Building Bazley's bound for ¹A₁′, ³A₂″ and ³E′ in two electrons on six charges 2/3 (centred trigonal bipyramid, R = 2.5 bohr)

Two electrons move in the continuum around fixed point charges: X(2) and X(3) are the poles of a trigonal bipyramid and X(4), X(5) and X(6) its equator, all at a distance R from X(1) at its centre, where R = 2.5. In atomic units Ĥ = h₁ + h₂ + 1/r₁₂, with h = −∇²/2 − (2/3)/r_X(1) − (2/3)/r_X(2) − (2/3)/r_X(3) − (2/3)/r_X(4) − (2/3)/r_X(5) − (2/3)/r_X(6). Energies omit the Coulomb energy among the centres, 5·(4/9)/2.5 + 6·(4/9)/3.536 + 3·(4/9)/4.33 + (4/9)/5 ≈ 2.040. The point group is D3h, with X(1) at (0, 0, 0), X(2) at (0, 0, 2.50) and X(4) at (2.50, 0, 0) and the others placed by symmetry. In each of the sectors ¹A₁′ (totally symmetric), ³A₂″ (transforming like z) and ³E′ (transforming like x), the levels are E₀ ≤ E₁ ≤ …, with each multiplet counted once. Which configurations carry the lower bound on E₀?

Bounds are rounded outwards (lower ones down, upper ones up). Gaps and percentages come from the printed numbers.

The states of h below −0.4 are counted by the eigenvalues above 1 of its Birman–Schwinger kernel. Expanding that in 1224 Sturmians, with a bound on the rest, shows that eigenvalue number 27 is at most 0.957, so there are only 26: 6×a₁′ + 3×a₂″ + 5×e′ + 3×e″ + a₂′. Gaussian orbitals |i⟩ approximate those, and a₂″ + a₁′ + e′ + e″ more, marked °, allow for correlation. Bounds on their residuals prove h ≥ Σ eᵢ|i⟩⟨i| − 0.4(1 − P), where P projects on all 32. These are the main ones used below, with their radius about the centre of charge, their mean inverse distance from each kind of centre (which shows where they sit) and their e:

orbital | √⟨r²⟩ | ⟨1/r_X(1)⟩ | ⟨1/r_X(2)⟩ | ⟨1/r_X(4)⟩ | e
1a₁′ | 1.88 | 0.81 | 0.40 | 0.40 | −1.5150
1a₂″ | 2.73 | 0.44 | 0.54 | 0.30 | −1.1378
1e′ | 2.77 | 0.43 | 0.30 | 0.45 | −1.1034
2a₁′ | 3.22 | 0.40 | 0.52 | 0.30 | −0.9017
3a₁′ | 3.4 | 0.53 | 0.28 | 0.37 | −0.8701
2e′ | 3.6 | 0.33 | 0.26 | 0.33 | −0.7381
1e″ | 3.8 | 0.31 | 0.30 | 0.27 | −0.7090
2a₂″ | 5.1 | 0.27 | 0.27 | 0.21 | −0.5950
3e′ | 5.2 | 0.27 | 0.21 | 0.24 | −0.5817
4a₁′ | 5.5 | 0.28 | 0.22 | 0.25 | −0.5287
4a₂″° | 4.2 | 0.43 | 0.49 | 0.27 | −0.3052

Without repulsion a configuration has its bare energy, the sum of its e. A state with an electron outside P is only known to lie above −1.5150 − 0.4 = −1.9150, a ceiling on every bound from these orbitals. Bazley's projection restores part of the repulsion: by Cauchy–Schwarz, 1/r₁₂ is at least the operator that is (Q r₁₂ Q)⁻¹ on a set Q of configurations and 0 elsewhere, so that replacement lowers every level. A bound is set either by an eigenvalue of the matrix inside Q or by something left outside. Q starts from the lowest configuration. Each later step adds the lowest one outside if that holds the bound down, and otherwise the one that gains most at that step. The first few give a certificate: with their bare energies D on a diagonal and a rounded matrix M ≥ Q r₁₂ Q, completing squares in D + M⁻¹ − x leaves as many negative ones as there are eigenvalues below x. That is done with the exact M⁻¹ and shown rounded, without terms under 0.0005, and rounding M and x can leave it a little below the table's row for the same configurations. The conclusions use each table's last row, and not these short certificates.

¹A₁′ has 7·8/2 (a₁′⊗a₁′) + 4·5/2 (a₂″⊗a₂″) + 6·7/2 (e′⊗e′) + 4·5/2 (e″⊗e″) + 1·2/2 (a₂′⊗a₂′) = 70 configurations. From above, 128 correlated Gaussians give −2.5731, which leaves 0.4569 to recover from bare (1a₁′)².

added to Q | its bare energy | bound set by | E₀ ≥ | recovered
(1a₁′)² | −1.5150 − 1.5150 = −3.0300 | Q's matrix | −2.6185 | 90.1%
1a₁′ 3a₁′ | −1.5150 − 0.8701 = −2.3851 | Q's matrix | −2.6076 | 92.4%
(1e′)² | −1.1034 − 1.1034 = −2.2068 | Q's matrix | −2.6021 | 93.7%
(1a₂″)² | −1.1378 − 1.1378 = −2.2756 | Q's matrix | −2.5978 | 94.6%
1a₁′ 2a₁′ | −1.5150 − 0.9017 = −2.4167 | Q's matrix | −2.5960 | 95.0%
1e′ 3e′ | −1.1034 − 0.5817 = −1.6851 | Q's matrix | −2.5944 | 95.3%
1a₂″ 2a₂″ | −1.1378 − 0.5950 = −1.7328 | Q's matrix | −2.5935 | 95.5%
all 70 |  | Q's matrix | −2.5853 | 97.3%

For the first three, with x = −2.605:

rows of M | rows of M⁻¹, to four decimals | diagonal of D + M⁻¹ − x
2.44  −0.70  0.49 | 0.4420  0.0785  −0.0482 | 0.0170
−0.70  3.48  −0.75 | 0.0785  0.3162  0.0608 | 0.5361
0.49  −0.75  3.27 | −0.0482  0.0608  0.3270 | 0.7252

The quadratic form is about 0.725(v₃ − 0.067v₁ + 0.084v₂)² + 0.531(v₂ + 0.155v₁)² + 0.0010v₁². Outside Q nothing is below 1a₁′ 2a₁′ at −2.4167, so E₀ ≥ −2.605, against the table's −2.6021.

³A₂″ has 7·4 (a₁′⊗a₂″) + 6·4 (e′⊗e″) = 52 configurations. From above, 128 correlated Gaussians give −2.3441, which leaves 0.3087 to recover from bare 1a₁′ 1a₂″.

added to Q | its bare energy | bound set by | E₀ ≥ | recovered
1a₁′ 1a₂″ | −1.5150 − 1.1378 = −2.6528 | Q's matrix | −2.3659 | 92.9%
1a₂″ 2a₁′ | −1.1378 − 0.9017 = −2.0395 | Q's matrix | −2.3603 | 94.8%
1a₂″ 3a₁′ | −1.1378 − 0.8701 = −2.0079 | Q's matrix | −2.3575 | 95.7%
1a₁′ 2a₂″ | −1.5150 − 0.5950 = −2.1100 | Q's matrix | −2.3550 | 96.5%
1e′ 1e″ | −1.1034 − 0.7090 = −1.8124 | Q's matrix | −2.3534 | 97.0%
2a₁′ 2a₂″ | −0.9017 − 0.5950 = −1.4967 | Q's matrix | −2.3527 | 97.2%
2a₁′ 4a₂″° | −0.9017 − 0.3052 = −1.2069 | Q's matrix | −2.3523 | 97.3%
all 52 |  | Q's matrix | −2.3489 | 98.4%

For the first three, with x = −2.36:

rows of M | rows of M⁻¹, to four decimals | diagonal of D + M⁻¹ − x
3.50  −0.72  −0.50 | 0.2998  0.0442  0.0348 | 0.0070
−0.72  4.77  0.14 | 0.0442  0.2164  −0.0020 | 0.5369
−0.50  0.14  4.13 | 0.0348  −0.0020  0.2464 | 0.5985

The quadratic form is about 0.599(v₃ + 0.058v₁ − 0.003v₂)² + 0.537(v₂ + 0.083v₁)² + 0.0013v₁². Outside Q nothing is below 1a₁′ 2a₂″ at −2.1100, so E₀ ≥ −2.36, against the table's −2.3575.

³E′ has 7·6 (a₁′⊗e′) + 4·4 (a₂″⊗e″) + 6·5/2 (e′⊗e′) + 6·1 (e′⊗a₂′) + 4·3/2 (e″⊗e″) = 85 configurations. From above, 128 correlated Gaussians give −2.3073, which leaves 0.3111 to recover from bare 1a₁′ 1e′.

added to Q | its bare energy | bound set by | E₀ ≥ | recovered
1a₁′ 1e′ | −1.5150 − 1.1034 = −2.6184 | Q's matrix | −2.3293 | 92.9%
1e′ 3a₁′ | −1.1034 − 0.8701 = −1.9735 | Q's matrix | −2.3229 | 95.0%
1a₁′ 3e′ | −1.5150 − 0.5817 = −2.0967 | Q's matrix | −2.3203 | 95.8%
1e′ 2e′ | −1.1034 − 0.7381 = −1.8415 | Q's matrix | −2.3183 | 96.5%
1a₂″ 1e″ | −1.1378 − 0.7090 = −1.8468 | Q's matrix | −2.3173 | 96.8%
3a₁′ 3e′ | −0.8701 − 0.5817 = −1.4518 | Q's matrix | −2.3166 | 97.0%
1e′ 4a₁′ | −1.1034 − 0.5287 = −1.6321 | Q's matrix | −2.3163 | 97.1%
all 85 |  | Q's matrix | −2.3133 | 98.1%

For the first three, with x = −2.321:

rows of M | rows of M⁻¹, to four decimals | diagonal of D + M⁻¹ − x
3.46  −0.74  −0.56 | 0.3044  0.0486  0.0306 | 0.0070
−0.74  4.48  0.24 | 0.0486  0.2315  −0.0055 | 0.5790
−0.56  0.24  5.19 | 0.0306  −0.0055  0.1962 | 0.4205

The quadratic form is about 0.579(v₂ + 0.084v₁ − 0.009v₃)² + 0.420(v₃ + 0.074v₁)² + 0.0006v₁². Outside Q nothing is below 1a₁′ 2e′ at −2.2531, so E₀ ≥ −2.321, against the table's −2.3203.

Taking out of the full Q every configuration with an orbital of one symmetry lowers the bounds by:

orbitals | ¹A₁′ | ³A₂″ | ³E′
a₁′ | 0.4447 (to bare (1a₁′)²) | 0.3039 (to bare 1a₁′ 1a₂″) | 0.3051 (to bare 1a₁′ 1e′)
e′ | 0.0102 | 0.0028 | 0.3051 (to bare 1a₁′ 1e′)
a₂″ | 0.0061 | 0.3039 (to bare 1a₁′ 1a₂″) | 0.0016
e″ | 0.0008 | 0.0028 | 0.0016
a₂′ | under 0.0001 | unused | 0.0001

The full bounds took 19 s. In the vector that attains each (uncertified), the slack comes from the projected repulsion and from replacing h by e. Those two parts reach from the unrounded bound up to that vector's own true energy, and so need not add up to the gap to the Gaussians' upper bound. That gap is also given relative to the ionization energy (the ion's ground energy, from a separate trial function, less this level's upper bound: −1.515 + 2.573 = 1.058 for ¹A₁′, −1.515 + 2.344 = 0.829 for ³A₂″, −1.515 + 2.307 = 0.792 for ³E′).

sector | leading weights | true − projected repulsion | ⟨h₁ + h₂⟩ − bare | gap
¹A₁′ | (1a₁′)² 0.936, 1a₁′ 3a₁′ 0.034, (1e′)² 0.0094 | 0.4178 − 0.3994 = 0.0184 | 0.0005 | 0.0122 (1.2%)
³A₂″ | 1a₁′ 1a₂″ 0.978, 1a₂″ 2a₁′ 0.0090, 1a₁′ 2a₂″ 0.0057 | 0.2963 − 0.2902 = 0.0061 | 0.0005 | 0.0048 (0.58%)
³E′ | 1a₁′ 1e′ 0.980, 1e′ 3a₁′ 0.0088, 1a₁′ 3e′ 0.0063 | 0.3007 − 0.2928 = 0.0079 | 0.0005 | 0.0060 (0.76%)